Weighted Anderson clusters for a spin-(½, ½, ½, 1) Heisenberg strip with four sites, one square and two pentagons per cell

Each cell n ∈ ℤ has spins aₙ, bₙ, cₙ and dₙ of lengths ½, ½, ½ and 1 (ħ = 1), and

H = Σₙ [aₙ·bₙ + aₙ·cₙ + cₙ·aₙ₊₁ + aₙ·dₙ + bₙ·aₙ₊₁ + dₙ·bₙ₊₁].

Bound the ground-state energy per cell, e, by sharing each coupling among its copies in a finite cluster, equally and then optimally.

Gaps come from the printed, rounded bounds.

If the translates of K add up to H, then e is at least K's lowest level. All bounds are verified and rounded outwards. On the consecutive sites a₁, b₁, c₁, d₁, a₂, b₂ (written a₁…b₂), equal shares give

K = (1/2) (a₁·b₁ + a₂·b₂) + a₁·c₁ + c₁·a₂ + a₁·d₁ + b₁·a₂ + d₁·b₂.

The sectors of K begin at −3.204 for total spin ½ (9 multiplets), −2.059 for 3/2 (10), −0.461 for 5/2 (5) and 2 for 7/2 (1). So e ≥ −3.204.

The lowest multiplet has ⟨a₁·b₁⟩ = −0.21 and ⟨a₂·b₂⟩ = 0.03. To first order, moving part of a positive coupling to a copy with a higher mean raises the level. Optimizing and rounding gives

K = a₂·b₂ + a₁·c₁ + c₁·a₂ + a₁·d₁ + b₁·a₂ + d₁·b₂.

The sectors of K begin at −3.1571 for total spin ½, −2.269 for 3/2, −0.407 for 5/2 and 2 for 7/2. So e ≥ −3.158. This cluster's −3.154 in the table below uses the shares before rounding.

Matrix-product states of bond dimension χ give e ≤ −1.94299 (χ = 2), −2.399 (χ = 4), −2.448 (χ = 8), −2.461 (χ = 16), −2.469 (χ = 32) and −2.474 (χ = 48). For 11 of the 22 clusters tried, picked by their results, the table has the lower bound with equal shares, that level's total spin, and the bound with optimized shares. A gap is the distance to −2.474 as a fraction of |e| ≈ 2.474.

cluster | spins | states | equal shares | total spin | gap | optimized | gap | time
a₁…b₂ | 6 | 96 | −3.204 | ½ | 30% | −3.154 | 27% | 0.03 s
b₁…d₂ | 7 | 288 | −2.899 | 3/2 | 17% | −2.899 | 17% | 0.01 s
a₁…d₂ | 8 | 576 | −2.926 | 2 | 18% | −2.782 | 12% | 0.09 s
b₁…a₃ | 8 | 576 | −2.933 | 1 | 19% | −2.855 | 15% | 0.09 s
c₁…b₃ | 8 | 576 | −2.873 | 0 | 16% | −2.785 | 13% | 0.09 s
d₁…c₃ | 8 | 576 | −3.069 | 0 | 24% | −2.989 | 21% | 0.09 s
b₁…b₃ | 9 | 1152 | −2.748 | ½ | 11% | −2.670 | 7.9% | 0.1 s
a₁…b₃ | 10 | 2304 | −2.802 | 1 | 13% | −2.626 | 6.1% | 0.3 s
c₁…a₄ | 11 | 6912 | −2.744 | 1 | 11% | −2.640 | 6.7% | 0.6 s
a₁…d₃ | 12 | 13824 | −2.714 | 3/2 | 9.7% | −2.598 | 5.0% | 1 s
c₁…b₄ | 12 | 13824 | −2.691 | ½ | 8.8% | −2.599 | 5.1% | 1 s

So −2.598 ≤ e ≤ −2.474. The lower bound comes from the row a₁…d₃, by a separate certificate that is not printed. Optimized, b₁…b₃ already beats the −2.691 of twelve spins with equal shares. The cluster d₁…c₃, which cuts c₁·a₂, a₁·d₁, b₁·a₂ on the left and c₃·a₄, a₃·d₃, b₃·a₄ on the right, leaves an optimized gap of 0.515, which is 1.7 times the 0.308 of a₁…d₂, which cuts c₀·a₁, b₀·a₁, d₀·b₁ on the left and c₂·a₃, b₂·a₃, d₂·b₃ on the right.

On a₁…d₃, the rounded shares below, listed from left to right, prove e ≥ −2.600. This cluster's −2.598 in the table above uses the shares before rounding. At the optimum, some state of the lowest level gives all copies of a term one mean. The means are uncertified.

term | copies' means at equal shares | new shares | common mean at the optimum | trial state
aₙ·bₙ | −0.35, −0.02, −0.10 | 0.03, 0.55, 0.42 | −0.119 | −0.105
aₙ·cₙ | −0.35, −0.12, −0.33 | 0.21, 0.58, 0.21 | −0.292 | −0.280
cₙ·aₙ₊₁ | −0.41, −0.40 | 0.57, 0.43 | −0.327 | −0.281
aₙ·dₙ | −0.65, −0.54, −0.66 | 0.17, 0.56, 0.27 | −0.694 | −0.715
bₙ·aₙ₊₁ | −0.41, −0.22 | 0.33, 0.67 | −0.261 | −0.180
dₙ·bₙ₊₁ | −0.94, −0.97 | 0.73, 0.27 | −0.905 | −0.913

Periodic rings have the uncertified energies per cell −2.2544 for 2 cells (above [−2.598, −2.474]) and −2.4429 for 3 (above).

With coupling J on dₙ·bₙ₊₁, the cluster a₁…b₂ has these rounded best shares. The upper bounds use χ ≤ 16.

J | equal-share bound | shares of aₙ·bₙ | e ≥ | e ≤
0.25 | −2.462 | 0.25, 0.75 | −2.428 | −1.873
0.5 | −2.708 | 0.25, 0.75 | −2.670 | −2.040
1.5 | −3.702 | 0, 1 | −3.645 | −2.929
2 | −4.200 | 0, 1 | −4.137 | −3.410